Seven quantum particles joined as a network of 14 bonds: bounds from springs

Seven distinguishable particles of mass 1 move in the three-dimensional continuum at zero total momentum. They are bonded along 12, 15, 17, 24, 26, 34, 35, 36, 37, 46, 47, 56, 57, 67, and H = Σpᵢ²/2mᵢ + Σ_bonds v(r), with ħ = 1. Bound the ground-state energy E for v = −1/r and v = r.

Bounds are rounded outwards (lower ones down, upper ones up), and the constants in their formulas in the safe direction. Percentages come from the printed numbers.

If the kinetic energy is at least Σap², with each p conjugate to its bond, then E is at least the sum of the lowest levels e(a) of ap² + v. The naive split divides each particle's 1/2m equally among its bonds. Any springs kr²/2 on the bonds give a split that wastes nothing: if their ground state has ⟨r²⟩ = (3/2)D on a bond, then a = kD²/2 and p = Σₗ⟨rₗ·r⟩pₗ/⟨r²⟩ (optimized Hall–Post). In the tables D, a and e are rounded down in turn, and sums count each bond of a row. For k = 1 the normal modes' z = ω² solve (z − 6)(z² − 8z + 14)(z³ − 14z² + 62z − 86) = 0, and are 2.59, 2.83, 4.69, 5.41, 6, 6.48, so Σω = ΣD ≈ 12.78.
bonds | naive a | D | a
12 | 1/6 + 1/6 = 1/3 | 1.043406 | 0.544348
15, 24 | 1/6 + 1/8 = 7/24 | 0.980573 | 0.480761
17, 26 | 1/6 + 1/10 = 4/15 | 0.949535 | 0.450808
34, 35 | 1/8 + 1/8 = 1/4 | 0.913810 | 0.417524
36, 37 | 1/8 + 1/10 = 9/40 | 0.864781 | 0.373923
46, 57 | 1/8 + 1/10 = 9/40 | 0.862931 | 0.372324
47, 56 | 1/8 + 1/10 = 9/40 | 0.880922 | 0.388011
67 | 1/10 + 1/10 = 1/5 | 0.829298 | 0.343867

For v = −1/r, scaling gives e(a) = −0.25/a. The best springs obey k ∝ 1/D^(3/2), solved by iteration (0.07 s) and rounded.
bond | naive e | e at k = 1 | tuned k | D | a | e
12 | −0.7500 | −0.4593 | 0.51 | 1.3691 | 0.4779 | −0.5232
15 (×2) | −0.8572 | −0.5201 | 0.62 | 1.2023 | 0.4481 | −0.5580
17 (×2) | −0.9375 | −0.5546 | 0.66 | 1.1514 | 0.4374 | −0.5716
34 (×2) | −1.0000 | −0.5988 | 0.82 | 0.9972 | 0.4077 | −0.6132
36 (×2) | −1.1112 | −0.6686 | 0.93 | 0.9174 | 0.3913 | −0.6389
46 (×2) | −1.1112 | −0.6715 | 0.9 | 0.9387 | 0.3965 | −0.6306
47 (×2) | −1.1112 | −0.6444 | 0.87 | 0.9574 | 0.3987 | −0.6271
67 | −1.2500 | −0.7271 | 1 | 0.8743 | 0.3822 | −0.6542
Summing over bonds gives E ≥ −14.2566 (naive), −8.5024 (k = 1) and −8.4562 (tuned k). Parabolas α + 0.197 kr²/2 that touch v lie above it, so envelope theory gives Σα + (3/2)Σω ≤ −11.2679 + 16.9220 × √0.197, and E ≤ −3.7571. A Gaussian with variances sD has ⟨H⟩ ≤ 4.2305/s − 11.019/√s, so E ≤ −7.1751 at s = 0.59. Write it as exp(−ρ²/4s). Any function of this hyperradius ρ sees at most −0.94012∇² − 44.769/ρ in 18 dimensions, the operator that reproduces those terms, so E ≤ −7.3768.
Thus −8.4562 ≤ E ≤ −7.3768. Relative to the best upper bound, the three splits fall short by 93%, 15% and 15%, and the envelope misses by 49%. Tuning the springs closes 4% of the gap left at k = 1.

For v = r, scaling gives e(a) ≥ 2.3381 a^(1/3). The best springs obey k ∝ 1/√D, solved by iteration (0.07 s) and rounded.
bond | naive e | e at k = 1 | tuned k | D | a | e
12 | 1.621 | 1.90907 | 0.87 | 1.103742 | 0.529937 | 1.89207
15 (×2) | 1.550 | 1.83163 | 0.91 | 1.021737 | 0.474995 | 1.82428
17 (×2) | 1.504 | 1.79277 | 0.92 | 0.986908 | 0.448034 | 1.78909
34 (×2) | 1.472 | 1.74752 | 0.95 | 0.933488 | 0.413914 | 1.74247
36 (×2) | 1.422 | 1.68444 | 0.98 | 0.877744 | 0.377512 | 1.68981
46 (×2) | 1.422 | 1.68204 | 0.98 | 0.878928 | 0.378532 | 1.69133
47 (×2) | 1.422 | 1.70534 | 0.97 | 0.897503 | 0.390673 | 1.70923
67 | 1.367 | 1.63804 | 1 | 0.839313 | 0.352223 | 1.65121
Summing over bonds gives E ≥ 20.572 (naive), 24.43459 (k = 1) and 24.43570 (tuned k). Parabolas α + 0.856 kr²/2 that touch v lie above it, so envelope theory gives Σα + (3/2)Σω ≤ 8.628 + 18.650 × √0.856, and E ≤ 25.884. A Gaussian with variances sD has ⟨H⟩ ≤ 4.6624/s + 21.625 √s, so E ≤ 24.507 at s = 0.571. Functions of its hyperradius see at most −1.0361∇² + 5.1684 ρ in 18 dimensions, so E ≤ 24.492.
Thus 24.43570 ≤ E ≤ 24.492. Relative to the best upper bound, the three splits fall short by 16%, 0.23% and 0.23%, and the envelope misses by 5.7%. Tuning the springs closes 2% of the gap left at k = 1.